Raising a lower bound a few operators at a time: one C=O bond of performic acid, with one electron added

Performic acid (CH₂O₃, SMILES O=COO, with its heavy atoms numbered from the left). Bond lengths in Å: O1–C 1.20. We keep 4 electrons in 4 localized RHF/6-31G* orbitals, and freeze the other 28. Filled in the mean field: 1 = σ(O1–C), 2 = π(O1–C). Empty: 3 = π*(O1–C), 4 = σ*(O1–C).

Let a_p and b_p remove an up and a down electron from orbital p, and E_pq = a_p†a_q + b_p†b_q. Then H = Σ h_pq E_pq + ½ Σ (pq|rs) (E_pq E_rs − δ_qr E_ps) is defined by these rounded integrals, with h_pq = h_qp and (pq|rs) = (qp|rs) = (rs|pq). Any others are set to zero. That can drop small repulsion integrals, apart from their mean field, which we add to h. With that and the rounding, this H is only a model of the active space. Energies are in millihartree.
h11 = −3451, h22 = −2426, h33 = −1753, h44 = −1686, h14 = −268, h23 = −223
(11|11) = 924, (11|22) = 660, (11|33) = 559, (11|44) = 774, (22|22) = 621, (22|33) = 503, (22|44) = 595, (33|33) = 542, (33|44) = 552, (44|44) = 713
(12|12) = 85, (13|13) = 25, (14|14) = 172, (23|23) = 134, (24|24) = 35, (34|34) = 42
(11|14) = 93, (11|23) = 61, (22|14) = 93, (22|23) = 105, (33|14) = −14, (33|23) = −22, (44|14) = 58, (44|23) = 36
(12|13) = 4, (12|24) = 12, (12|34) = 50, (13|24) = 28, (13|34) = −9, (14|23) = 116, (24|34) = −3

Here we add one electron, and keep the same orbitals and geometry.

E₀ is the lowest energy of this finite-basis H for N↑ = 3 up and N↓ = 2 down electrons. Write u_p = a_p†a_p and d_p = b_p†b_p for the occupations. ⟨H⟩ is linear in the moments, the expectation values of normal-ordered products, which make up the reduced density matrices (RDMs). As H is real, we can take the state to be real, so that a product and its adjoint have the same moment. Minimizing ⟨H⟩ over all values of the moments that meet a chosen set of necessary conditions is a semidefinite program, and gives a lower bound (the variational 2-RDM method, or bootstrap).

The N-representability conditions that we impose are:
- Sum rules: ⟨(N↑ − 3)X⟩ = ⟨(N↓ − 2)X⟩ = 0, where X is 1, a_p†a_q or b_p†b_q.
- Box bounds: a product of occupations has a moment between 0 and 1, and any other moment is within ±0.5.
- ⟨A†A⟩ ≥ 0 for each single operator A that is a product of one or two creators or annihilators.
- The square O†O has ⟨O†O⟩ ≥ 0 for every real combination O of the operators in a chosen basis, so that their moment matrix ⟨A†B⟩ is positive semidefinite. It has a block for each way of changing N↑ and N↓: a†a (with b†b and 1), a†b, b†a, aa, ba, bb, a†a†, a†b†, b†b†, a, b, a† and b†. Complete blocks give the P (pair), Q (hole pair) and G (particle–hole) conditions.

This H is small enough to diagonalize, so we do that first. To make a trial state, we take the main kets of the exact lowest state, and optimize and round their amplitudes. This trial state, which we don't normalize, gives an upper bound. In its kets, pq creates the singlet pair a_p†b_q† + a_q†b_p†, pp creates a_p†b_p†, and a lone p creates a_p†.
ψ = 500|11 22 3⟩ − 26|22 44 3⟩ + 18|14 33 2⟩ − 14|11 33 2⟩ − 8|11 44 3⟩ − 7|12 33 4⟩ − 4|22 34 1⟩ + 3|33 44 2⟩
Its energy is U ≈ −7546.804, and its correlation energy, counted from its first ket, is 20. The orbitals hold 1.99, 1.99, 1.00 and 0.01 electrons, each rounded separately. By the gap we mean U minus the lower bound, and by a gain or loss a rise or fall of the lower bound. We also solve with complete blocks beforehand, and use that bound and E₀ to judge our progress and decide when to stop.

We start with these operators in the basis:
Complete blocks: aa, ba, bb
The bound is then −8119.

At each step we look for single operators or small groups that would rule out the current minimizer, and shortlist them, mainly by cheap estimates that use ψ. We try each candidate by solving again, and keep the one that raises the bound most per operator. Those that we show or work through are picked afterwards: the winner, and a sample that favours large gains and violations. Choices are made before rounding, and ties or very near ties are broken arbitrarily. Gains, losses and computed bounds follow from the rounded gaps, so a very small gain or loss shows as zero. Moments, matrix entries, weights and other diagnostics are each rounded from unrounded values, so they can disagree in the last digits, or show as zero when small. Numbers are computed in floating point unless they are called proved. Proved bounds are rounded outwards, and the windows between them come from the printed numbers, as do percentages. By the minimizer we mean the optimal moments, taken near their analytic centre if they aren't unique.

In tables, O combines the new operators, and perhaps some already in the basis, so that its square has a negative average at the minimizer.

Steps 1 to 9, showing only what we keep:
step | gap | add | O | ⟨O†O⟩ | in ψ | gain
1 | 572 | a1†a2, a2†a1, b1†b2 | b1†b2 + 0.7 a1†a2 + 0.7 a2†a1 | −1.4 | 0.01 | 135
2 | 437 | a3†a4 | a1†a2 + 0.9 a3†a4 | −0.51 | 0.005 | 36
3 | 401 | a2†b2†, a3†b3† | a2†b2† + a3†b3† | −0.70 | <0.001 | 80
4 | 321 | a3†a1 | b1†b2 + 0.9 a3†a1 | −0.84 | 0.003 | 41
5 | 280.3 | a3†b2† | a2†b2† + a3†b2† | −0.84 | <0.001 | 24.2
6 | 256.1 | a2†b3† | a2†b3† + a3†b2† | −0.45 | <0.001 | 47.4
7 | 208.7 | a1†a4, a2†a3, a3†a2, b1†b4 | b1†b4 + 0.7 a1†a4 + 0.7 a2†a3 + 0.7 a3†a2 | −1.1 | 0.01 | 83.1
8 | 125.6 | b3†b2 | a1†a4 + 0.2 b3†b2 | −0.051 | 0.025 | 29.1
9 | 96.5 | b4†b1 | a1†a4 + 0.2 b4†b1 | −0.046 | 0.024 | 25.5

The dual solution is a certificate: it writes ⟨H⟩ as the bound plus nonnegative terms, such as weighted squares. A term's slack is its value in ψ, so the slacks add up to the gap and show where the bound, or ψ, falls short. In a tight certificate, an operator's square can therefore have a large weight only if the operator nearly annihilates ψ. A certificate's split into squares isn't unique, so squares that we quote in different places can come from different splits. If a square averages to −v at the minimizer, forcing it up to zero should raise the bound by about kv²/2, where k is its stiffness. A new operator often gains more than that, since it allows other squares too. One extra solve gives the stiffness of every square: 1/k = gᵀ(∇²Φ)⁻¹g, where g is the gradient of that average with respect to the independent moments, and Φ = −μ Σ log det is the interior-point solver's barrier, summed over the blocks and scalar inequalities, at the central path's point with μ = gap/200.

Step 10. The gap is 71.0. We try 32 candidates, and show 9.
Slack in each block or other part of the certificate, leaving out any that rounds to zero: box bounds 8, a†a 7, aa 1, ba 52, bb 3.
Terms with most slack, taking at most one from each block: the square of b4a3 − 0.71 b2a4 − 0.37 b4a2 − 0.34 b3a1 + … with weight 227 has 24; 15(0.5 + ⟨a1†b2†b1a3⟩) has 8; the square of a1†a4 + 0.47 b1†b4 + 0.19 a3†a2 + 0.17 a2†a3 + … with weight 773 has 5.
The off-diagonal moments that lower the minimizer's energy most, relative to ψ, are ⟨a1†a4⟩ = 0.07 (0.00 in ψ; coefficient −536 in ⟨H⟩, counting every term with this moment), ⟨u2b1†b4⟩ = −0.17 (0.01 in ψ; coefficient 186 in ⟨H⟩) and ⟨u1b1†b4⟩ = −0.10 (0.01 in ψ; coefficient 186 in ⟨H⟩).
add | lowest eigenvector of the enlarged matrix | eigenvalue −v | eigenvector's square in ψ | k | kv²/2 | gain
u3 | 0.8 b1†b4 + 0.5 a1†a4 − 0.2 u3 + 0.1 b3†b2 + … | −0.044 | 0.051 | 8800 | 8.5 | 11.9
b2†b1 | 0.7 b2†b1 + 0.7 a3†a1 + 0.2 a3†a4 + … | −0.51 | 0.001 | 550 | 72 | 13.8
b2†b4 | 0.7 b2†b4 + 0.6 a3†a1 + 0.3 a2†a1 + 0.3 a1†a2 + … | −0.13 | 0.001 | 980 | 8.3 | 11.5
b4†b3 | 0.7 b4†b3 − 0.4 a1†a2 − 0.4 a3†a4 − 0.3 b1†b2 + … | −0.013 | 0.0049 | 3000 | 0.3 | 1.1
a1†b1, a3†b2 | 0.7 a1†b1 − 0.7 a3†b2 | −0.48 | 0.001 | 500 | 58 | 7.7
b1†a1, b2†a3 | 0.7 b1†a1 − 0.7 b2†a3 | −0.47 | 0.003 | 510 | 56 | 7.6
a1†a2†, a2†a4† | 0.7 a1†a2† − 0.7 a2†a4† | −0.023 | 0 | 3600 | 1.0 | 2.2
a1†b2†, a3†b1† | 0.7 a1†b2† + 0.7 a3†b1† | −0.49 | 0.001 | 520 | 62 | 7.8
a3†b1†, a3†b4† | 0.7 a3†b1† − 0.7 a3†b4† | −0.19 | <0.001 | 1000 | 18 | 17.4
We keep b2†b1, which moves an electron from σ(O1–C) to π(O1–C). Since b2†b1 puts an electron into the nearly full π(O1–C), it nearly annihilates ψ, and its square averages to only 0.0035 there. The new certificate has b2†b1 in the square of a2†a1 + 0.61 a3†a4 + 0.56 b1†b2 + 0.3 b2†b1 + …, with weight 171, and its cross terms with b2†b1 supply 64 of the coefficient 100 of ⟨a3†b1†b2a4⟩ in ⟨H⟩.

Step 11. The gap is 57.2. We try 30 candidates, and show 10.
The minimizer has ⟨u3b1†b4⟩ = 0.172 (0.01 in ψ; coefficient −28 in ⟨H⟩), ⟨d1d4⟩ = 0.021 (0.000 in ψ), ⟨u3⟩ = 0.99, ⟨d2⟩ = 0.95, ⟨d4⟩ = 0.035, ⟨d2d3⟩ = 0.00, ⟨u3b2†b3⟩ = 0.04 and ⟨b1†b2†b4b3⟩ = 0.11. For O = b1†b4 − 0.2 u3 + 0.1 b3†b2,
⟨O†O⟩ = [⟨d4⟩ − ⟨d1d4⟩] + 0.04⟨u3⟩ + 0.01[⟨d2⟩ − ⟨d2d3⟩] − 0.4⟨u3b1†b4⟩ − 0.2⟨b1†b2†b4b3⟩ − 0.04⟨u3b2†b3⟩ = 0.014 + 0.040 + 0.010 − 0.069 − 0.022 − 0.002 = −0.029, against 0.043 in ψ.
Adding u3 would give the enlarged matrix the lowest eigenvalue −0.033, whose eigenvector's square has stiffness 10000, which suggests a gain of 5.4. It gains 8.8.
Other candidates:
add | eigenvector | −v | in ψ | k | kv²/2 | gain
u2 | b1†b4 + 0.2 u2 + 0.1 a3†a2 + 0.1 b3†b2 + … | −0.024 | 0.035 | 7300 | 2.1 | 4.1
u2, u3 | 0.7 b1†b4 − 0.5 u3 + 0.5 u2 + 0.1 b4†b1 + … | −0.26 | 0.023 | 570 | 19 | 19.1
a2†a4 | 0.7 a2†a4 + 0.5 b1†b2 + 0.4 b2†b1 + 0.1 a3†a4 + … | −0.16 | 0.002 | 110 | 1.4 | 5.4
b1†b3 | 0.7 b1†b3 + 0.5 a3†a1 + 0.5 a2†a1 − 0.2 a1†a2 + … | −0.13 | 0.001 | 110 | 0.9 | 2.9
b2†b4 | 0.7 b2†b4 + 0.6 a2†a1 + 0.4 a1†a2 + 0.3 a3†a1 + … | −0.10 | 0.002 | 490 | 2.5 | 3.3
b3†b4 | 0.7 a3†a1 + 0.6 b3†b4 + 0.3 a3†a4 + 0.2 a2†a1 + … | −0.018 | 0.0017 | 2300 | 0.4 | 2.0
a3†b1, a3†b4 | 0.7 a3†b4 + 0.7 a3†b1 | −0.20 | 0 | 1000 | 20 | 18.8
a1†b4† | 0.7 a1†b4† + 0.6 a3†b2† + 0.4 a2†b2† − 0.04 a3†b3† + … | −0.10 | 0.001 | 760 | 3.8 | 5.7
a3†b1†, a3†b4† | 0.7 a3†b1† − 0.7 a3†b4† | −0.18 | <0.001 | 1000 | 16 | 17.8
We keep u2 and u3. To see why u2 and u3 go together, note that u2|11 22 3⟩ = u3|11 22 3⟩. So this ket of ψ is annihilated by u2 − u3. Its square averages to 0.001 in ψ, against 1.0 for u2 alone. The new certificate has u3 in the square of b1†b4 + 0.86 a1†a4 − 0.54 u3 + 0.49 u2 + 0.15 b3†b2 + …, with weight 98, and its cross terms with u3 supply −16 of the coefficient −44 of ⟨u3b2†b3⟩ in ⟨H⟩.

Step 12. The gap is 38.1. We try 28 candidates, and show 11.
Slack by part: single operators 0.3, a†a 7.6, ba 28.1, bb 2.0, a†b† 0.1.
Terms with most slack: the square of b4a1 + 0.65 b4a4 + 0.41 b3a3 + 0.21 b1a1 + … with weight 213 has 11; the square of a1†a4 + 0.89 b1†b4 + 0.23 a2†a3 + 0.23 a3†a2 + … with weight 465 has 5.
(a) The minimizer has ⟨a1†b2†b4a2⟩ = −0.10 (0.00 in ψ; coefficient 24 in ⟨H⟩) and ⟨u1b1†b4⟩ = −0.09 (0.01 in ψ; coefficient 186 in ⟨H⟩). For A = a1†b4, B = a2†b2 and C = a1†b1,
⟨A†A⟩ = ⟨d4⟩ − ⟨u1d4⟩ = 0.00
⟨A†B⟩ = −⟨a1†b2†b4a2⟩ = 0.10, ⟨B†B⟩ = ⟨d2⟩ − ⟨u2d2⟩ = 0
⟨A†C⟩ = ⟨b1†b4⟩ − ⟨u1b1†b4⟩ = 0.09, ⟨B†C⟩ = −⟨a1†b2†b1a2⟩ = 0.01, ⟨C†C⟩ = ⟨d1⟩ − ⟨u1d1⟩ = 0.01
So O = A − 0.8B − 0.6C has ⟨O†O⟩ = −0.25, against 0.003 in ψ.
Adding a1†b1, a1†b4 and a2†b2 would give eigenvalue −0.13 and stiffness 930, so we expect 7.9. They gain 7.1.
(b) The minimizer has ⟨a1†b2†b4a2⟩ = −0.10 (0.00 in ψ; coefficient 24 in ⟨H⟩), ⟨u1⟩ = 0.99, ⟨d4⟩ = 0.02, ⟨u1u2⟩ = 0.98 and ⟨d2d4⟩ = 0.00. For O = a2†a1 + 0.9 b2†b4,
⟨O†O⟩ = [⟨u1⟩ − ⟨u1u2⟩] + 0.81[⟨d4⟩ − ⟨d2d4⟩] + 1.8⟨a1†b2†b4a2⟩ = 0.010 + 0.016 − 0.180 = −0.154, against 0.002 in ψ.
Adding b2†b4 would give eigenvalue −0.12 and stiffness 770, so we expect 5.5. It gains 4.4.
(c) The minimizer has ⟨a2†b2†b1a4⟩ = −0.11 (0.00 in ψ; coefficient 24 in ⟨H⟩), ⟨u4⟩ = 0.03, ⟨d2⟩ = 0.98, ⟨u2u4⟩ = 0.02 and ⟨d1d2⟩ = 0.97. For O = a2†a4 + b1†b2,
⟨O†O⟩ = [⟨u4⟩ − ⟨u2u4⟩] + [⟨d2⟩ − ⟨d1d2⟩] + 2⟨a2†b2†b1a4⟩ = 0.01 + 0.01 − 0.22 = −0.20, against 0.004 in ψ.
Adding a2†a4 would give eigenvalue −0.15 and stiffness 170, so we expect 1.9. It gains 3.6.
Gains from other candidates: u1 → 5.4; a4†a2 → 1.5; d1 → 4.8; b1†b3 → 2.8; d2 → 4.2; d4 → 3.7; a1†b1† → 3.1; a4†b1† → 3.0.
We keep u1, which counts the up electrons in σ(O1–C). The new certificate has u1 in the square of a1†a4 + 0.45 b1†b4 + 0.24 a2†a3 + 0.09 b4†b1 + 0.07 u1 + …, with weight 886, and its cross terms with u1 supply 71 of the coefficient 186 of ⟨u1b1†b4⟩ in ⟨H⟩.

Step 13. The gap is 32.7. We try 27 candidates, and show 12.
(a) The minimizer has ⟨a1†b4†b2a3⟩ = −0.080 (0.00 in ψ; coefficient 56 in ⟨H⟩), ⟨u1⟩ = 0.99, ⟨u3⟩ = 0.99, ⟨d2⟩ = 0.98, ⟨d4⟩ = 0.01, ⟨u1d4⟩ = 0.01 and ⟨u3d2⟩ = 0.98. For O = a1†b4† + a3†b2†,
⟨O†O⟩ = [1 − ⟨u1⟩ − ⟨d4⟩ + ⟨u1d4⟩] + [1 − ⟨u3⟩ − ⟨d2⟩ + ⟨u3d2⟩] + 2⟨a1†b4†b2a3⟩ = 0.010 + 0.010 − 0.160 = −0.140, against 0.002 in ψ.
Adding a1†b4† would give eigenvalue −0.091 and stiffness 1500, so we expect 6.2. It gains 5.5.
(b) The minimizer has ⟨a1†b3†b1a3⟩ = −0.13 (0.00 in ψ; coefficient 50 in ⟨H⟩), ⟨d3⟩ = 0.02, ⟨u1u3⟩ = 0.98, ⟨d1d3⟩ = 0.01, ⟨d2d4⟩ = 0.00 and ⟨b1†b4†b3b2⟩ = 0.00. For O = a1†a3 + 0.9 b1†b3 + 0.5 b2†b4,
⟨O†O⟩ = [⟨u3⟩ − ⟨u1u3⟩] + 0.81[⟨d3⟩ − ⟨d1d3⟩] + 0.25[⟨d4⟩ − ⟨d2d4⟩] + 1.8⟨a1†b3†b1a3⟩ + ⟨a1†b4†b2a3⟩ − 0.9⟨b1†b4†b3b2⟩ = 0.01 + 0.01 + 0.00 − 0.23 − 0.08 + 0.00 = −0.29, against 0.007 in ψ.
Adding a1†a3, b1†b3 and b2†b4 would give eigenvalue −0.22 and stiffness 590, so we expect 14. They gain 15.7, and separately they gain 0.0, 2.7 and 6.1.
(c) The minimizer has ⟨a1†b2†b4a2⟩ = −0.10 (0.00 in ψ; coefficient 24 in ⟨H⟩) and ⟨u1u2⟩ = 0.99. For O = a2†a1 + b2†b4,
⟨O†O⟩ = [⟨u1⟩ − ⟨u1u2⟩] + [⟨d4⟩ − ⟨d2d4⟩] + 2⟨a1†b2†b4a2⟩ = 0.000 + 0.010 − 0.200 = −0.190, against 0.002 in ψ.
Adding b2†b4 would give eigenvalue −0.13 and stiffness 1100, so we expect 9.3. It gains 6.1.
Gains from other candidates: a1†a3 and b1†b3 → 6.0; a2†a4 → 3.5; a4†a2 → 1.3; b1†b3 → 2.7; b4†b3 → 0.5; a1†b4, a2†b2 and a3†b2 → 5.0; a1†b2† and a2†b4† → 2.6; a1†b2†, a2†b4† and a3†b4† → 5.0; a4†b1† → 3.6.
We keep b2†b4, which moves an electron from σ*(O1–C) to π(O1–C). Since b2†b4 puts an electron into the nearly full π(O1–C), it nearly annihilates ψ, and its square averages to only 0.0016 there. The new certificate has b2†b4 in the square of b2†b4 + 0.75 a1†a2 + 0.75 a3†a1 + 0.45 b1†b2 + …, with weight 33, and its cross terms with b2†b4 supply 50 of the coefficient 56 of ⟨a1†b2†b4a3⟩ in ⟨H⟩.

Step 14. The gap is 26.55. We try 27 candidates, and show 10.
Slack by part: single operators 1.6, a†a 5.3, ba 17.3, bb 2.3, a†b† 0.1.
(a) The minimizer has ⟨a1†b4†b2a3⟩ = −0.085 (0.00 in ψ; coefficient 56 in ⟨H⟩), ⟨u1⟩ = 0.99, ⟨u3⟩ = 0.99, ⟨d2⟩ = 0.98, ⟨d4⟩ = 0.01, ⟨u1d4⟩ = 0.01 and ⟨u3d2⟩ = 0.98. For O = a1†b4† + a3†b2†,
⟨O†O⟩ = [1 − ⟨u1⟩ − ⟨d4⟩ + ⟨u1d4⟩] + [1 − ⟨u3⟩ − ⟨d2⟩ + ⟨u3d2⟩] + 2⟨a1†b4†b2a3⟩ = 0.010 + 0.010 − 0.170 = −0.150, against 0.002 in ψ.
Adding a1†b4† would give eigenvalue −0.077 and stiffness 2100, so we expect 6.2. It gains 4.92.
(b) The minimizer has ⟨a2†b1†b2a4⟩ = −0.103 (0.00 in ψ; coefficient 24 in ⟨H⟩), ⟨d2⟩ = 0.977 (0.995 in ψ), ⟨u2⟩ = 1.00, ⟨u2u4⟩ = 0.02 and ⟨d1d2⟩ = 0.977. For O = b1†b2 + 0.1 a4†a2,
⟨O†O⟩ = [⟨d2⟩ − ⟨d1d2⟩] + 0.01[⟨u2⟩ − ⟨u2u4⟩] + 0.2⟨a2†b1†b2a4⟩ = 0.0000 + 0.0098 − 0.0206 = −0.0108, against 0.013 in ψ.
Adding a4†a2 would give eigenvalue −0.016 and stiffness 2100, so we expect 0.27. It gains 1.27.
Gains from other candidates: a1†a3 → 3.16; a1†a3 and b1†b3 → 9.55; a2†a4 → 2.46; a4†a1 → 3.45; b1†b3 → 3.03; a1†b2 and a3†b4 → 2.93; b1†a2 and b2†a4 → 1.07; a1†b1† → 3.28.
We keep a1†b4†, which puts a pair into σ(O1–C) and σ*(O1–C).

Step 15. The gap is 21.63. We try 25 candidates, and show 8.
Terms with most slack: the square of b3a1 + 0.89 b2a4 + 0.32 b4a2 + 0.31 b3a4 + … with weight 128 has 5; the square of a1†a4 + 0.75 b1†b4 + 0.24 a2†a3 + 0.21 a3†a2 + … with weight 581 has 2.9.
(a) The minimizer has ⟨b1†b2†b4b3⟩ = 0.09 (0.04 in ψ; coefficient −176 in ⟨H⟩) and ⟨a1†b1†b4a4⟩ = −0.082 (−0.052 in ψ; coefficient 344 in ⟨H⟩). For A = b1†b4, B = a4†a1 and C = b3†b2,
⟨A†A⟩ = ⟨d4⟩ − ⟨d1d4⟩ = 0.0086
⟨A†B⟩ = ⟨a1†b1†b4a4⟩ = −0.082, ⟨B†B⟩ = ⟨u1⟩ − ⟨u1u4⟩ = 0.98
⟨A†C⟩ = −⟨b1†b2†b4b3⟩ = −0.087, ⟨B†C⟩ = ⟨a1†b3†b2a4⟩ = 0.00, ⟨C†C⟩ = ⟨d2⟩ − ⟨d2d3⟩ = 0.98
So O = A + 0.1B + 0.1C has ⟨O†O⟩ = −0.0056, against 0.0065 in ψ.
Adding a4†a1 would give eigenvalue −0.0063 and stiffness 140000, so we expect 2.8. It gains 3.64.
(b) The minimizer has ⟨u1u4⟩ = 0.010 (0.001 in ψ) and ⟨a1†b1†b4a4⟩ = −0.082 (−0.052 in ψ; coefficient 344 in ⟨H⟩). For A = a1†a4, B = d3, C = b4†b1 and D = b3†b2,
⟨A†A⟩ = ⟨u4⟩ − ⟨u1u4⟩ = 0.00994
⟨A†B⟩ = ⟨d3a1†a4⟩ = 0.00170, ⟨B†B⟩ = ⟨d3⟩ = 0.0188
⟨A†C⟩ = ⟨a1†b1†b4a4⟩ = −0.0817, ⟨B†C⟩ = ⟨d3b1†b4⟩ = 0.000, ⟨C†C⟩ = ⟨d1⟩ − ⟨d1d4⟩ = 0.991
⟨A†D⟩ = ⟨a1†b2†b3a4⟩ = −0.0555, ⟨B†D⟩ = ⟨b2†b3⟩ = 0.027, ⟨C†D⟩ = −⟨b1†b3†b4b2⟩ = −0.001, ⟨D†D⟩ = ⟨d2⟩ − ⟨d2d3⟩ = 0.98
So O = A − 0.2B + 0.08C + 0.06D has ⟨O†O⟩ = −0.00051, against 0.0010 in ψ.
Adding d3 would give eigenvalue −0.0017 and stiffness 30000, so we expect 0.04. It gains 0.35.
Gains from other candidates: the constant → 0.35; a2†a4 → 2.60; a1†b1 and a3†b3 → 2.87; a1†b3 and a3†b1 → 2.18; b1†a2 and b2†a4 → 1.33; a1†b1† → 2.98.
We keep a4†a1, which moves an electron from σ(O1–C) to σ*(O1–C). Note that b1†b4|22 44 3⟩ = a4†a1|11 22 3⟩. These kets have amplitudes −26 and 500 in ψ, so they cancel in b1†b4 + 0.052 a4†a1. Its square averages to 0.0014 in ψ, against 0.0041 for b1†b4 alone. The new certificate has a4†a1 in the square of b1†b4 + 0.27 a1†a4 + 0.12 a3†a2 + 0.06 a4†a1 + …, with weight 861, and its cross terms with a4†a1 supply 111 of the coefficient 344 of ⟨a1†b1†b4a4⟩ in ⟨H⟩.

Step 16. The gap is 17.99. We try 25 candidates, and show 11.
(a) The minimizer has ⟨d1a1†a4⟩ = 0.012 (−0.001 in ψ; coefficient 186 in ⟨H⟩), ⟨u1u4⟩ = 0.010 (0.001 in ψ), ⟨u3⟩ = 0.992 (1.000 in ψ), ⟨u4⟩ = 0.018, ⟨d1⟩ = 0.992, ⟨u3d1⟩ = 0.992 and ⟨u3a1†a4⟩ = −0.003. For O = a1†a4 + u3 − d1,
⟨O†O⟩ = [⟨u4⟩ − ⟨u1u4⟩] + ⟨u3⟩ + ⟨d1⟩ + 2⟨u3a1†a4⟩ − 2⟨d1a1†a4⟩ − 2⟨u3d1⟩ = 0.008 + 0.992 + 0.992 − 0.006 − 0.024 − 1.984 = −0.022, against 0.0091 in ψ.
Adding d1 would give eigenvalue −0.012 and stiffness 490, so we expect 0.04. It gains 0.44.
(b) The minimizer has ⟨a1†b1†b3a3⟩ = −0.11 (0.00 in ψ; coefficient 50 in ⟨H⟩). For A = a1†b1† and B = a3†b3†,
⟨A†A⟩ = 1 − ⟨u1⟩ − ⟨d1⟩ + ⟨u1d1⟩ = 0
⟨A†B⟩ = ⟨a1†b1†b3a3⟩ = −0.11, ⟨B†B⟩ = 1 − ⟨u3⟩ − ⟨d3⟩ + ⟨u3d3⟩ = 0.00
So O = A + B has ⟨O†O⟩ = −0.22, against 0.003 in ψ.
Adding a1†b1† would give eigenvalue −0.12 and stiffness 730, so we expect 5.3. It gains 3.38.
(c) The minimizer has ⟨a1†b1†b3a3⟩ = −0.11 (0.00 in ψ; coefficient 50 in ⟨H⟩), ⟨u1⟩ = 0.99, ⟨d3⟩ = 0.02, ⟨u1u3⟩ = 0.98 and ⟨d1d3⟩ = 0.02. For O = a3†a1 + b1†b3,
⟨O†O⟩ = [⟨u1⟩ − ⟨u1u3⟩] + [⟨d3⟩ − ⟨d1d3⟩] + 2⟨a1†b1†b3a3⟩ = 0.01 + 0.00 − 0.22 = −0.21, against 0.002 in ψ.
Adding b1†b3 would give eigenvalue −0.12 and stiffness 600, so we expect 4.3. It gains 3.26.
Gains from other candidates: u4 → 0.73; d2 → 0.22; a1†b1 and a3†b3 → 3.06; a1†b3 and a3†b1 → 2.47; b1†a2 and b2†a4 → 1.25; b1†a3 and b3†a1 → 0.70; b1†a4, b2†a2 and b3†a2 → 0.89; a4†b4† → 0.73.
We keep a1†b1†, which puts a pair into σ(O1–C). The new certificate has a1†b1† in the square of a1†b1† + 0.21 a1†b4† + 0.16 a3†b3† − 0.08 a2†b2† + …, with weight 142, and its cross terms with a1†b1† supply 44 of the coefficient 50 of ⟨a1†b1†b3a3⟩ in ⟨H⟩.

Step 17. The gap is 14.61. We try 24 candidates, and show 10.
Terms with most slack: the square of b3a1 + 0.84 b2a4 + 0.4 b3a4 + 0.29 b4a2 + … with weight 133 has 4.7; the square of b1†b4 + 0.87 a1†a4 + 0.18 a2†a3 + 0.14 a3†a2 + … with weight 699 has 1.3.
Off the diagonal, the energy is lowered most by ⟨a1†b3†b1a3⟩ = −0.11 (0.00 in ψ; coefficient 50 in ⟨H⟩), ⟨b1†b2†b4b3⟩ = 0.062 (0.036 in ψ; coefficient −176 in ⟨H⟩), ⟨a1†b1†b4a4⟩ = −0.064 (−0.052 in ψ; coefficient 344 in ⟨H⟩) and ⟨d2a1†a4⟩ = −0.022 (0.000 in ψ; coefficient 186 in ⟨H⟩).
add | eigenvector | −v | in ψ | k | kv²/2 | gain
a2†a4 | 0.7 a2†a4 + 0.5 b1†b2 + 0.5 b2†b1 + 0.05 a3†a4 + … | −0.13 | 0.002 | 570 | 4.8 | 3.21
a4†a2 | 0.7 b1†b2 + 0.6 b2†b1 + 0.4 b2†b4 + 0.1 a4†a2 + … | −0.018 | 0.021 | 8200 | 1.3 | 2.32
d1 | 0.7 a1†a4 − 0.6 d1 + 0.3 u3 + 0.2 u2 + … | −0.015 | 0.0016 | 560 | 0.06 | 0.70
a1†b1, a3†b3 | 0.7 a1†b1 − 0.7 a3†b3 | −0.10 | 0.001 | 920 | 4.6 | 2.75
a2†b2, a2†b3, a4†b1 | 0.7 a2†b2 + 0.7 a2†b3 − 0.1 a4†b1 | −0.016 | 0.013 | 11000 | 1.4 | 2.82
b1†a2, b2†a4 | 0.7 b1†a2 − 0.7 b2†a4 | −0.085 | 0.0036 | 840 | 3.0 | 1.49
b1†a4, b2†a2 | 0.7 b1†a4 − 0.7 b2†a2 | −0.083 | 0.0042 | 490 | 1.7 | 1.21
a2†b1†, a4†b2† | 0.7 a2†b1† + 0.7 a4†b2† | −0.092 | 0.0015 | 510 | 2.2 | 1.39
a4†b1† | 0.7 a4†b1† + 0.7 a2†b2† − 0.1 a1†b1† + 0.04 a3†b2† + … | −0.10 | 0.001 | 830 | 4.2 | 2.79
a4†b4† | 0.7 a1†b1† + 0.7 a2†b2† + 0.09 a4†b4† + 0.08 a3†b2† + … | −0.0079 | 0.0018 | 68000 | 2.1 | 2.47
We keep a2†a4, which moves an electron from σ*(O1–C) to π(O1–C).

Step 18. The gap is 11.40. We try 22 candidates, and show 11.
Slack by part: box bounds 0.1, single operators 0.8, a†a 2.2, ba 6.9, bb 0.9, a†b† 0.5.
(a) The minimizer has ⟨a2†b2†b4a4⟩ = −0.07 (−0.02 in ψ; coefficient 70 in ⟨H⟩) and ⟨u2d2⟩ = 0.989 (0.995 in ψ). For A = a2†b2† and B = a4†b4†,
⟨A†A⟩ = 1 − ⟨u2⟩ − ⟨d2⟩ + ⟨u2d2⟩ = 0.0001
⟨A†B⟩ = ⟨a2†b2†b4a4⟩ = −0.069, ⟨B†B⟩ = 1 − ⟨u4⟩ − ⟨d4⟩ + ⟨u4d4⟩ = 0.98
So O = A + 0.1B has ⟨O†O⟩ = −0.0039, against 0.0070 in ψ.
Adding a4†b4† would give eigenvalue −0.0086 and stiffness 58000, so we expect 2.1. It gains 2.95.
(b) The minimizer has ⟨d1a1†a4⟩ = 0.05 (0.00 in ψ; coefficient 186 in ⟨H⟩). For A = a1†b1† and B = a4†b1†,
⟨A†A⟩ = 1 − ⟨u1⟩ − ⟨d1⟩ + ⟨u1d1⟩ = 0.00
⟨A†B⟩ = −⟨a1†a4⟩ + ⟨d1a1†a4⟩ = 0.055, ⟨B†B⟩ = 1 − ⟨u4⟩ − ⟨d1⟩ + ⟨u4d1⟩ = 0
So O = A − B has ⟨O†O⟩ = −0.11, against 0.004 in ψ.
Adding a4†b1† would give eigenvalue −0.055 and stiffness 200, so we expect 0.30. It gains 1.08.
(c) The minimizer has ⟨a1†b3†b1a3⟩ = −0.082 (0.00 in ψ; coefficient 50 in ⟨H⟩), ⟨a1†b3†b1a2⟩ = −0.05 (0.00 in ψ; coefficient 8 in ⟨H⟩), ⟨d1⟩ = 0.99, ⟨d3⟩ = 0.01, ⟨u1d1⟩ = 0.98, ⟨u2d3⟩ = 0.01, ⟨u3d3⟩ = 0.00 and ⟨d3a2†a3⟩ = 0.00. For O = a1†b1 − 0.9 a3†b3 − 0.5 a2†b3,
⟨O†O⟩ = [⟨d1⟩ − ⟨u1d1⟩] + 0.81[⟨d3⟩ − ⟨u3d3⟩] + 0.25[⟨d3⟩ − ⟨u2d3⟩] + 1.8⟨a1†b3†b1a3⟩ + ⟨a1†b3†b1a2⟩ − 0.9⟨d3a2†a3⟩ = 0.010 + 0.008 + 0.000 − 0.148 − 0.050 + 0.000 = −0.180, against 0.002 in ψ.
Adding a1†b1, a2†b3 and a3†b3 would give eigenvalue −0.087 and stiffness 980, so we expect 3.7. They gain 2.87.
Gains from other candidates: a1†a3 and b1†b3 → 3.13; d1 → 0.37; d2 → 0.38; b3†b1 → 2.43; b4†b3 → 0.20; d4 → 0.20; a1†b1 and a3†b3 → 1.80; a1†b3† and a3†b1† → 1.86.
We keep a4†b4†, which puts a pair into σ*(O1–C). Note that a1†b1†|22 44 3⟩ = a4†b4†|11 22 3⟩. These kets have amplitudes −26 and 500 in ψ, so they cancel in a1†b1† + 0.052 a4†b4†. Its square averages to 0.000020 in ψ, against 0.0027 for a1†b1† alone. The new certificate has a4†b4† in the square of a2†b2† + 0.61 a1†b1† + 0.25 a3†b3† + 0.07 a4†b4† + …, with weight 412, and its cross terms with a4†b4† supply 61 of the coefficient 70 of ⟨a2†b2†b4a4⟩ in ⟨H⟩.

Step 19. The gap is 8.45. We try 22 candidates, and show 8.
(a) The minimizer has ⟨b1†b3†b4b2⟩ = 0.004 (−0.003 in ψ; coefficient −132 in ⟨H⟩). For A = b1†b4, B = b2†b3, C = a4†a1 and D = b3†b2,
⟨A†A⟩ = ⟨d4⟩ − ⟨d1d4⟩ = 0.0061
⟨A†B⟩ = −⟨b1†b3†b4b2⟩ = −0.0038, ⟨B†B⟩ = ⟨d3⟩ − ⟨d2d3⟩ = 0.011
⟨A†C⟩ = ⟨a1†b1†b4a4⟩ = −0.057, ⟨B†C⟩ = ⟨a1†b2†b3a4⟩ = −0.057, ⟨C†C⟩ = ⟨u1⟩ − ⟨u1u4⟩ = 0.98
⟨A†D⟩ = −⟨b1†b2†b4b3⟩ = −0.050, ⟨B†D⟩ = 0, ⟨C†D⟩ = ⟨a1†b3†b2a4⟩ = 0.00, ⟨D†D⟩ = ⟨d2⟩ − ⟨d2d3⟩ = 0.99
So O = A + 0.6B + 0.1C + 0.05D has ⟨O†O⟩ = −0.0055, against 0.0016 in ψ.
Adding b2†b3 would give eigenvalue −0.0089 and stiffness 34000, so we expect 1.3. It gains 1.97.
(b) The minimizer has ⟨a1†b3†b1a3⟩ = −0.079 (0.00 in ψ; coefficient 50 in ⟨H⟩), ⟨a1†b3†b1a2⟩ = −0.05 (0.00 in ψ; coefficient 8 in ⟨H⟩), ⟨d1⟩ = 0.99, ⟨d3⟩ = 0.01, ⟨u1d1⟩ = 0.99, ⟨u2d3⟩ = 0.01, ⟨u3d3⟩ = 0.00 and ⟨d3a2†a3⟩ = 0.00. For O = a1†b1 − 0.8 a3†b3 − 0.5 a2†b3,
⟨O†O⟩ = [⟨d1⟩ − ⟨u1d1⟩] + 0.64[⟨d3⟩ − ⟨u3d3⟩] + 0.25[⟨d3⟩ − ⟨u2d3⟩] + 1.6⟨a1†b3†b1a3⟩ + ⟨a1†b3†b1a2⟩ − 0.8⟨d3a2†a3⟩ = 0.000 + 0.006 + 0.000 − 0.126 − 0.050 + 0.000 = −0.170, against 0.002 in ψ.
Adding a1†b1, a2†b3 and a3†b3 would give eigenvalue −0.087 and stiffness 940, so we expect 3.6. They gain 2.64.
Gains from other candidates: d1 and d2 → 0.89; b1†b3 → 0.69; d2 → 0.45; b3†b1 → 1.68; a1†b3†, a2†b1† and a3†b1† → 2.76; a4†b1† → 1.25.
We keep b2†b3, which moves an electron from π*(O1–C) to π(O1–C).

Step 20. The gap is 6.48. We try 22 candidates, and show 7.
(a) The minimizer has ⟨a2†b1†b3a4⟩ = −0.08 (−0.01 in ψ; coefficient 56 in ⟨H⟩) and ⟨a1†b3†b1a3⟩ = −0.08 (0.00 in ψ; coefficient 50 in ⟨H⟩). For A = a2†a4, B = a3†a1 and C = b3†b1,
⟨A†A⟩ = ⟨u4⟩ − ⟨u2u4⟩ = 0.002
⟨A†B⟩ = ⟨a1†a2†a4a3⟩ = 0.000, ⟨B†B⟩ = ⟨u1⟩ − ⟨u1u3⟩ = 0.007
⟨A†C⟩ = ⟨a2†b1†b3a4⟩ = −0.082, ⟨B†C⟩ = ⟨a1†b3†b1a3⟩ = −0.08, ⟨C†C⟩ = ⟨d1⟩ − ⟨d1d3⟩ = 0.99
So O = A + 0.6B + 0.1C has ⟨O†O⟩ = −0.012, against 0.0076 in ψ.
Adding b3†b1 would give eigenvalue −0.012 and stiffness 12000, so we expect 0.86. It gains 1.86.
(b) The minimizer has ⟨a1†b3†b1a3⟩ = −0.079 (0.00 in ψ; coefficient 50 in ⟨H⟩), ⟨u1⟩ = 0.99, ⟨u3⟩ = 0.99, ⟨d1⟩ = 0.99, ⟨d3⟩ = 0.01, ⟨u1d3⟩ = 0.01 and ⟨u3d1⟩ = 0.99. For O = a1†b3† + a3†b1†,
⟨O†O⟩ = [1 − ⟨u1⟩ − ⟨d3⟩ + ⟨u1d3⟩] + [1 − ⟨u3⟩ − ⟨d1⟩ + ⟨u3d1⟩] + 2⟨a1†b3†b1a3⟩ = 0.010 + 0.010 − 0.158 = −0.138, against 0.003 in ψ.
Adding a1†b3† and a3†b1† would give eigenvalue −0.076 and stiffness 750, so we expect 2.2. They gain 1.97, though neither helps alone.
Gains from other candidates: a1†a3 and b1†b3 → 2.64; d2 → 0.23; d3 → 0.59; a1†b1, a2†b3 and a3†b3 → 2.61; a1†b3†, a2†b1† and a3†b1† → 2.72.
We keep b3†b1, which moves an electron from σ(O1–C) to π*(O1–C). The new certificate has b3†b1 in the square of a2†a4 − 0.9 b2†b4 + 0.7 a3†a1 + 0.13 b3†b1 + …, with weight 175, and its cross terms with b3†b1 supply 45 of the coefficient 56 of ⟨a2†b1†b3a4⟩ in ⟨H⟩.

Step 21. The gap is 4.62. We try 22 candidates, and show 12.
Slack by part: box bounds 0.05, single operators 0.41, a†a 2.40, ba 1.42, bb 0.06, a†b† 0.28.
Terms with most slack: the square of a2†a4 + 0.7 a3†a1 + 0.23 a2†a1 − 0.1 b1†b2 + … with weight 294 has 1.3; the square of b3a1 − 0.77 b3a4 + 0.4 b4a2 − 0.14 b4a3 + … with weight 144 has 0.6; the square of a2†b2† + 0.64 a1†b1† + 0.26 a3†b3† + 0.08 a4†b4† + … with weight 354 has 0.27.
(a) The minimizer has ⟨a1†b3†b4a2⟩ = −0.0036 (−0.0007 in ψ; coefficient 100 in ⟨H⟩) and ⟨a3†b1†b2a4⟩ = −0.004 (0.000 in ψ; coefficient 100 in ⟨H⟩). For A = b3†b4, B = b2†b1, C = a2†a1 and D = a3†a4,
⟨A†A⟩ = ⟨d4⟩ − ⟨d3d4⟩ = 0.0027
⟨A†B⟩ = ⟨b1†b3†b4b2⟩ = −0.0031, ⟨B†B⟩ = ⟨d1⟩ − ⟨d1d2⟩ = 0.004
⟨A†C⟩ = ⟨a1†b3†b4a2⟩ = −0.0036, ⟨B†C⟩ = ⟨a1†b2†b1a2⟩ = −0.0007, ⟨C†C⟩ = ⟨u1⟩ − ⟨u1u2⟩ = 0.002
⟨A†D⟩ = ⟨a3†b4†b3a4⟩ = −0.0019, ⟨B†D⟩ = ⟨a3†b1†b2a4⟩ = −0.0038, ⟨C†D⟩ = ⟨a1†a3†a4a2⟩ = −0.0001, ⟨D†D⟩ = ⟨u4⟩ − ⟨u3u4⟩ = 0.004
So O = A + 0.8B + 0.7C + 0.6D has ⟨O†O⟩ = −0.0091, against 0.00064 in ψ.
Adding b3†b4 would give eigenvalue −0.0050 and stiffness 42000, so we expect 0.53. It gains 0.71.
(b) The minimizer has ⟨a1†b3†b1a3⟩ = −0.053 (0.00 in ψ; coefficient 50 in ⟨H⟩), ⟨d1⟩ = 0.99, ⟨d3⟩ = 0.01, ⟨u1d1⟩ = 0.99 and ⟨u3d3⟩ = 0.00. For O = a1†b1 − a3†b3,
⟨O†O⟩ = [⟨d1⟩ − ⟨u1d1⟩] + [⟨d3⟩ − ⟨u3d3⟩] + 2⟨a1†b3†b1a3⟩ = 0.000 + 0.010 − 0.106 = −0.096, against 0.003 in ψ.
Adding a1†b1 and a3†b3 would give eigenvalue −0.049 and stiffness 1100, so we expect 1.3. They gain 1.08.
(c) The minimizer has ⟨d1a1†a4⟩ = −0.012 (−0.001 in ψ; coefficient 186 in ⟨H⟩) and ⟨u4⟩ = 0.013 (0.006 in ψ). For A = a4†b1† and B = a1†b1†,
⟨A†A⟩ = 1 − ⟨u4⟩ − ⟨d1⟩ + ⟨u4d1⟩ = 0
⟨A†B⟩ = −⟨a1†a4⟩ + ⟨d1a1†a4⟩ = −0.010, ⟨B†B⟩ = 1 − ⟨u1⟩ − ⟨d1⟩ + ⟨u1d1⟩ = 0.003
So O = A + 0.8B has ⟨O†O⟩ = −0.014, against 0.0034 in ψ.
Adding a4†b1† would give eigenvalue −0.011 and stiffness 220, so we expect 0.01. It gains 0.74.
Gains from other candidates: a1†a3 → 0.09; a1†a3 and b1†b3 → 1.25; b1†b3 → 0.23; b4†b2 → 0.61; d4 → 0.23; a1†b1 and a4†b4 → 0.65; a1†b3 and a4†b2 → 0.24; a2†b3 and a4†b4 → 0.27; a2†b4 and a3†b4 → 0.19.
We keep a4†b1†, which puts a pair into σ(O1–C) and σ*(O1–C).

Step 22. The gap is 3.88. We try 22 candidates, and show 7.
Off the diagonal, the energy is lowered most by ⟨a1†b3†b1a3⟩ = −0.06 (0.00 in ψ; coefficient 50 in ⟨H⟩), ⟨a2†b2†b4a4⟩ = −0.037 (−0.016 in ψ; coefficient 70 in ⟨H⟩), ⟨b1†b2†b4b3⟩ = 0.043 (0.036 in ψ; coefficient −176 in ⟨H⟩) and ⟨a2†b1†b3a4⟩ = −0.031 (−0.014 in ψ; coefficient 56 in ⟨H⟩).
add | eigenvector | −v | in ψ | k | kv²/2 | gain
a1†a3, b1†b3 | 0.7 b1†b3 + 0.7 a1†a3 + 0.07 a1†a2 + … | −0.052 | 0.0034 | 1300 | 1.8 | 1.33
b1†b3 | 0.7 b1†b3 + 0.6 a1†a2 + 0.3 a3†a4 + 0.2 a2†a4 + … | −0.0038 | 0.0024 | 1200 | 0.01 | 0.08
b3†b4 | 0.6 b3†b4 + 0.4 b2†b1 + 0.3 a3†a4 + 0.3 a2†a1 + … | −0.0035 | 0.00080 | 49000 | 0.30 | 0.50
a1†b1, a2†b3 | 0.8 a2†b3 − 0.6 a1†b1 | −0.0052 | 0.0011 | 880 | 0.01 | 0.02
a1†b1, a3†b3 | 0.7 a1†b1 − 0.7 a3†b3 | −0.052 | 0.0013 | 1300 | 1.8 | 1.24
b1†a4, b2†a3, b4†a1 | 0.8 b1†a4 − 0.6 b2†a3 − 0.04 b4†a1 | −0.0026 | 0.0018 | 78000 | 0.26 | 0.28
a1†b3†, a3†b1† | 0.7 a3†b1† + 0.7 a1†b3† | −0.053 | 0.0013 | 1300 | 1.8 | 1.30
We keep a1†a3 and b1†b3.

Step 23. The gap is 2.545. We try 22 candidates, and show 9.
Off the diagonal, the energy is lowered most by ⟨a2†b2†b4a4⟩ = −0.037 (−0.016 in ψ; coefficient 70 in ⟨H⟩), ⟨a2†b1†b3a4⟩ = −0.040 (−0.014 in ψ; coefficient 56 in ⟨H⟩), ⟨b1†b2†b4b3⟩ = 0.042 (0.036 in ψ; coefficient −176 in ⟨H⟩) and ⟨a1†b2†b3a4⟩ = −0.0524 (−0.0497 in ψ; coefficient 232 in ⟨H⟩).
add | eigenvector | −v | in ψ | k | kv²/2 | gain
a4†a2 | 0.7 b2†b4 + 0.6 b1†b3 + 0.3 a1†a3 + 0.05 a4†a2 + … | −0.0026 | 0.0020 | 200000 | 0.68 | 0.745
a4†a3 | 0.8 b1†b3 + 0.4 a1†a3 + 0.4 b2†b4 − 0.022 a4†a3 + … | −0.00047 | 0.0024 | 180000 | 0.020 | 0.060
d2 | 0.7 b1†b4 + 0.5 a1†a4 + 0.4 d2 − 0.2 u3 + … | −0.00049 | 0.00034 | 260000 | 0.031 | 0.123
b4†b2 | 0.7 a2†a4 − 0.6 b1†b3 − 0.3 a1†a3 + 0.05 b4†b2 + … | −0.0027 | 0.0014 | 230000 | 0.84 | 0.583
b4†b3 | 0.6 b1†b2 + 0.5 b4†b3 + 0.4 a2†a4 + 0.2 a1†a2 + … | −0.0013 | 0.00061 | 210000 | 0.18 | 0.294
a1†b1, a2†b2, a4†b4 | 0.7 a4†b4 − 0.6 a2†b2 + 0.4 a1†b1 | −0.0024 | 0.00004 | 260000 | 0.75 | 1.121
a1†b1, a4†b4 | 0.9 a4†b4 + 0.5 a1†b1 | −0.0010 | 0.00007 | 640000 | 0.32 | 0.451
a2†b1†, a3†b1† | 0.7 a2†b1† + 0.7 a3†b1† | −0.0034 | 0.00002 | 27000 | 0.16 | 0.137
a2†b1†, a4†b3† | a2†b1† + 0.04 a4†b3† | −0.0016 | 0.00067 | 390000 | 0.50 | 0.452
We keep a4†a2, which moves an electron from π(O1–C) to σ*(O1–C).

With 31 operators added, the bound is −7548.604 and the gap is 1.800. We stop here to keep the program small.

Gains from completing one block: a†a → 1.333; a†b → 1.414; b†a → 0.251; a†a† → 0.041; a†b† → 1.477; b†b† → 0.000.
Completing every block, which gives all of P, Q and G, would leave a gap of 0.104. Adding the T1 and T2 conditions as well, ⟨O†O + OO†⟩ ≥ 0 for every cubic O, would leave 0.023.

To see which of the first 18 choices still matter, we take each out of the final basis in turn:
operators | gain when added | loss if removed now
a1†a2, a2†a1, b1†b2 | 135 | 85.9
a3†a4 | 36 | 6.90
a2†b2†, a3†b3† | 80 | 46.0
a3†a1 | 41 | 3.53
a3†b2† | 24.2 | 44.1
a2†b3† | 47.4 | 1.42
a1†a4, a2†a3, a3†a2, b1†b4 | 83.1 | 90.1
b3†b2 | 29.1 | 13.06
b4†b1 | 25.5 | 4.99
b2†b1 | 13.8 | 7.45
u2, u3 | 19.1 | 18.46
u1 | 5.4 | 0.024
b2†b4 | 6.1 | 6.08
a1†b4† | 4.92 | 0.506
a4†a1 | 3.64 | 3.15
a1†b1† | 3.38 | 0.949
a2†a4 | 3.21 | 1.068
a4†b4† | 2.95 | 1.087

Call an orbital full if it holds over 1.5 electrons in ψ, empty if under 0.5, and otherwise half-full. This is what the bound loses when a whole class of operators is taken out of the basis, leaving aside the constant and any linear operators:
takes electrons from | puts them into | operators | loss
full | full | 6 | 103.4
half-full | full | 4 | 18.86
empty | full | 4 | 60.6
full | half-full | 4 | 30.6
half-full | half-full | 1 | 0.753
empty | half-full | 1 | 6.90
full | empty | 3 | 10.93
full, full | – | 6 | 2.54
full, half-full | – | 8 | 96.8
empty, full | – | 8 | 84.5
empty, half-full | – | 4 | 117.1
half-full, half-full | – | 1 | 2.93
empty, empty | – | 1 | 8.52
– | full, full | 2 | 45.5
– | empty, full | 2 | 0.629
– | full, half-full | 2 | 45.2
– | half-full, half-full | 1 | 1.35
– | empty, empty | 1 | 1.087

The sum-of-squares certificate for the conditions that we chose, rounded to rational numbers and verified in exact arithmetic, proves E₀ ≥ −7548.604. These are some of its main squares:
weight | operator | slack
1188 | a1†a4 + 0.37 b1†b4 + 0.18 b2†b3 + 0.11 a2†a3 + … | 0.13
667 | b1†b4 + 0.24 b2†b3 + 0.09 a3†a2 + 0.09 a2†a3 + … | 0.05
359 | b2†b4 + 0.51 b1†b3 − 0.24 b2†b1 + 0.14 a1†a3 + … | 0.29
337 | b3a4 − 0.31 b3a1 + 0.12 b4a3 − 0.08 b2a4 + … | 0.22
336 | a1†b1† + 0.51 a2†b2† + 0.07 a4†b4† + 0.05 a1†b4† + … | 0.01
321 | b4a4 + 0.12 b3a3 − 0.1 b4a1 + 0.06 b1a1 + … | 0.07
Note that b4a4|22 44 3⟩ = b1a1|11 22 3⟩. These kets have amplitudes −26 and 500 in ψ, so they cancel in b4a4 + 0.052 b1a1. Its square averages to 0.00028 in ψ, against 0.0030 for b4a4 alone.

With the trial state, we have proved −7548.604 ≤ E₀ ≤ −7546.803, a window of 1.801, or 9.0% of ψ's correlation energy. Our earlier diagonalization gave E₀ ≈ −7546.826, so the lower bound is off by 1.778 and the upper by 0.023.